The saturation field of the spin-½ Heisenberg J₁–J₂ chain

Each site n ∈ ℤ has a spin Sₙ of length ½ (ħ = 1), and

H = H₀ − h Sᶻ_total, with H₀ = Σₙ [−Sₙ·Sₙ₊₁ + Sₙ·Sₙ₊₂].

Bracket h_sat, the least h at which the polarized state is a ground state.

Bounds and percentage ranges are rounded outwards (lower ends down, upper ends up), sometimes with a tiny safety margin. Excesses come from the printed numbers.

The polarized state has ⟨H₀⟩ = −1/4 + 1/4 = 0 per site. A magnon (one spin lowered by a step) of momentum k costs h + T(k), with T(k) = −cos k + cos 2k.

With u = cos k, h + T = h + 2u² − u − 1. This is h at k = 0 and h + 2 at k = π. Over all k, the largest root in h occurs at cos k = 1/4. Below it a magnon lowers the energy, so h_sat ≥ h₁ = 1.125, where h + T = 2(u − 0.25)².

For each spin let ν = ½ − Sᶻ and β = S⁺. Then, summing the quadratic form over sites, H = const + β†(h + T)β + V, with

V = Σₙ [−νₙνₙ₊₁ + νₙνₙ₊₂].

At h = 1.125, with |A|² = A†A, β†(h + T)β = Σₙ [(1/8) |2S⁺ₙ − S⁺ₙ₊₁ + 2S⁺ₙ₊₂|²]. Magnons attract through νₙνₙ₊₁, so h₁ might not suffice.

N magnons that change H₀ by E prove h_sat ≥ −E/N. On Bloch sums of the magnon pairs S₁S₂, S₁S₄, S₁S₆ and S₁S₈ with momentum π, H₀ changes by [[−2, 1, 0, 0], [1, 0, 1, 0], [0, 1, 0, 1], [0, 0, 1, 0]], with lowest level at most −2.4955, so h_sat ≥ 1.2477, above h₁. Each row below limits the span from the first magnon to the last, in sites, which cramps the larger N.

N | greatest span | states | momentum | mean span | h_sat ≥ | above h₁?
2 | 48 | 48 | π | 1.7 | 1.2499 | yes
3 | 24 | 276 | 0.59π | 11.9 | 1.1984 | yes
4 | 16 | 560 | 0 | 10.4 | 1.2263 | yes
5 | 12 | 495 | 0.37π | 9.7 | 1.0751 | no
6 | 12 | 792 | π | 10.4 | 1.0362 | no

The two magnons favour S₁S₂ (75%), S₁S₄ (19%) and S₁S₆ (4.7%), with the rest spread over other configurations.

From above, H is the sum of the translates of

K = −(1/2) (S₁·S₂ + S₂·S₃) + S₁·S₃ − h[(1/3) (Sᶻ₁ + Sᶻ₂ + Sᶻ₃)],

whose polarized state lies below all its states with 1, 2 and 3 magnons beyond h ≈ 2.25000, 1.125 and 0.000, so h_sat ≤ 2.25001. Longer runs of sites, and added terms that cancel between translates, give these upper bounds:

cluster | equal shares | best terms added | excess over 1.2499 | time
S₁S₂S₃ | 2.25001 | 1.50001 | 20% | 0.04 s
S₁…S₄ | 1.528 | 1.50001 | 20% | 0.05 s
S₁…S₅ | 1.519 | 1.367 | 9.4% | 0.07 s
S₁…S₆ | 1.621 | 1.367 | 9.4% | 0.09 s
S₁…S₇ | 1.599 | 1.310 | 4.8% | 0.2 s
S₁…S₈ | 1.596 | 1.310 | 4.8% | 2 s

So 1.2499 ≤ h_sat ≤ 1.310, which exceeds h₁ by 11.1 to 16.5%. The lower bound comes from the row with N = 2 and greatest span 48, and the upper from the row S₁…S₇, by separate certificates that are not printed.

With coupling g on Sₙ·Sₙ₊₂, and 2, 3 and 4 magnons kept within spans of only 32, 16 and 10 sites, which can understate or hide their binding:

g | h₁ | reached at | from 2 to 4 magnons | best upper bound on S₁…S₇
0.5 | 0.25 | cos k = 1/2 | 0.3333 (N = 2) | 0.3536
1.5 | 25/12 | cos k = 1/6 | 2.1999 (N = 2) | 2.2906
2 | 3.0625 | cos k = 1/8 | 3.1666 (N = 2) | 3.2808
3 | 121/24 ≈ 5.0417 | cos k = 1/12 | 5.1249 (N = 2) | 5.2707